A donor in a prolate valley and a parabolic well

The masses along x, y and z are 1, 1 and 5. In effective atomic units H = ½p_x² + ½p_y² + 0.1p_z² + 0.1z² − 1/r. Enclose E, the lowest level with L_z = m = 0 and even parity under z → −z, in the 3D continuum.

Bounds are rounded outwards (lower ones down, upper ones up). Gaps and percentages come from the printed numbers.

Without the attraction the spectrum starts at E₀ = 0.1, the zero-point energy of the well.

Lowering every inverse mass to 0.2 and dropping the harmonic term leaves a Coulomb level with n = 1, so E ≥ −1/(2·0.2·1²) ≥ −2.5000. The kinetic energy contains 0.1(p_x² + p_y² + p_z²) and 0.4(p_x² + p_y²). Each can take part of the charge, as a Coulomb problem in 3 and 2 dimensions with n ≥ 1 and 1/2. Shares in the ratio 0.2 : 0.2 give E ≥ −1/0.8 ≥ −1.2500. From above, the trial function e^(−λr) with nℓ = 1s has ⟨H⟩ = (11/30)λ² − λ + 0.1/λ², and λ = 1.5 gives E ≤ −0.6305.

To prove E ≥ ε, show that H − ε has no negative eigenvalue. For a share t of the kinetic energy, write H − ε = [t(p² + λ²)/2 − 1/r] + W. The bracket is diagonal in the Sturmians, which are Coulomb functions with the common exponent λ and ⟨1/r⟩ = 1. Its entries are tλn − 1, with n = radial nodes + ℓ + 1, so only the first few are negative. W is a sum of squares ‖Xψ‖². Projecting each Xψ on a few Sturmians can only lower it, and leaves a finite matrix (Bazley–Fox).

Take t = 0.2, λ = 3.2 and ε = −1.0241, so that W = 0.4(p_x² + p_y²) + 0.1z² + 0.0001. Drop the last term, which is positive. Let c₁ to c₈ be ψ's coefficients on (nℓ) = 1s, 2s, 3s, 3d, 4s, 4d, 5s, 5d. The bracket is nonnegative on all others, and on these it gives
  −0.36c₁² + 0.28c₂² + 0.92c₃² + 0.92c₄² + 1.56c₅² + 1.56c₆² + 2.2c₇² + 2.2c₈².
Projected on n ≤ 3, the term in p_x² + p_y² adds
  0.7680(c₁ + (√2/3)c₂ − (√3/3)c₃ + (√6/3)c₄ − (1/3)c₅ + (1/3)c₆)²
  + 0.8533(c₂ − (√2/2)c₅ + (√2/2)c₆)².
The term in z² adds
  0.003052(c₁ − (3√2/2)c₂ + √3 c₃ + √6 c₄ − (1/2)c₅ − c₆)²
  + 0.007629(c₂ − √6 c₃ − (4√3/5)c₄ + (3√2/2)c₅ + (9√2/5)c₆ − (√10/5)c₇ − (2√7/5)c₈)².
The sum has the diagonal 0.411, 1.33, 1.23, 1.46, 2.11, 2.12, 2.20, 2.21. Eliminating c₈ down to c₁ gives the pivots 2.21, 2.20, 2.12, 2.00, 1.43, 1.15, 0.886, 0.028. With no negative pivots, E ≥ −1.0241.

Now every square is projected on n ≤ N + 1 and ℓ ≤ max ℓ + 1. The upper bound is Rayleigh–Ritz's on n ≤ N, with its own λ, and both are checked in interval arithmetic.
N | max ℓ | functions | λ | t | lower | upper | gap/binding | seconds, given λ
1 | 0 | 1 | 3.5 | 0.17 | −1.04 | −0.63 | 0.47 | 0.06
2 | 1 | 2 | 3 | 0.19 | −1.00 | −0.63 | 0.42 | 0.06
3 | 2 | 4 | 2.9 | 0.19 | −0.824 | −0.750 | 0.085 | 0.06
5 | 4 | 9 | 4 | 0.1 | −0.791 | −0.7707 | 0.023 | 0.07
7 | 6 | 16 | 4 | 0.1 | −0.7806 | −0.7743 | 0.0072 | 0.07
10 | 9 | 30 | 4 | 0.1 | −0.7775 | −0.77522 | 0.0026 | 0.1
14 | 13 | 56 | 5 | 0.067 | −0.77612 | −0.775479 | 7.3e-4 | 0.09
20 | 17 | 108 | 6 | 0.047 | −0.77571 | −0.775524 | 2.1e-4 | 0.1
28 | 21 | 198 | 8 | 0.026 | −0.775582 | −0.7755299 | 6.0e-5 | 0.2
40 | 27 | 378 | 12 | 0.012 | −0.775545 | −0.7755313 | 1.6e-5 | 0.3
55 | 35 | 684 | 15 | 0.0077 | −0.7755354 | −0.7755315 | 4.5e-6 | 2
The binding energy obeys 0.8755315 ≤ E₀ − E ≤ 0.8755354, and relative gaps use its lower end. The earlier lower bounds fall short of the best upper one by 197% (heaviest mass), 54% (split charge) and 28% (the worked projection).

At N = 28 and ε = −0.775582, W = 0.487(p_x² + p_y²) + 0.087|p_z − iz|² + 0.013z² + 0.030582. Without the term in p_x² + p_y², the bound is −8.7; without |p_z − iz|², the bound is −1.09; without z², the bound is −0.7776.

Keeping only the lowest angular momenta, at N = 28 and the same λ, with t searched afresh:
max ℓ | its weight in ψ at N = 55 (uncertified) | lower | upper
0 | 0.8974 | −1.06 | −0.63
2 | 0.0927 | −0.796 | −0.755
4 | 0.0088 | −0.7776 | −0.7727
6 | 9.2e-4 | −0.77582 | −0.77515
8 | 1.0e-4 | −0.775611 | −0.775479

The best Ritz function's moments (uncertified), with the first trial's in brackets, are ⟨1/r⟩ ≈ 1.61 (1.50), ⟨x² + y²⟩ ≈ 1.10 (0.889), ⟨z²⟩ ≈ 0.147 (0.444), ⟨p_x² + p_y²⟩ ≈ 1.23 (1.50) and ⟨p_z²⟩ ≈ 2.05 (0.750).

Other levels, bounded the same way:
sector | level | lower | upper | level − E ≥ | ≤
m = 1, even in z | 1 | −0.09653 | −0.09652 | 0.67900 | 0.67902
m = 2, even in z | 1 | 0.02165 | 0.02221 | 0.79718 | 0.79775

Varying the coefficient of z²:
coefficient of z² | E₀ | binding at least | at most
0.016 | 0.04 | 0.82845 | 0.82848
0.064 | 0.08 | 0.86091 | 0.86094
0.1 | 0.1 | 0.87553 | 0.87554
0.256 | 0.16 | 0.91408 | 0.91410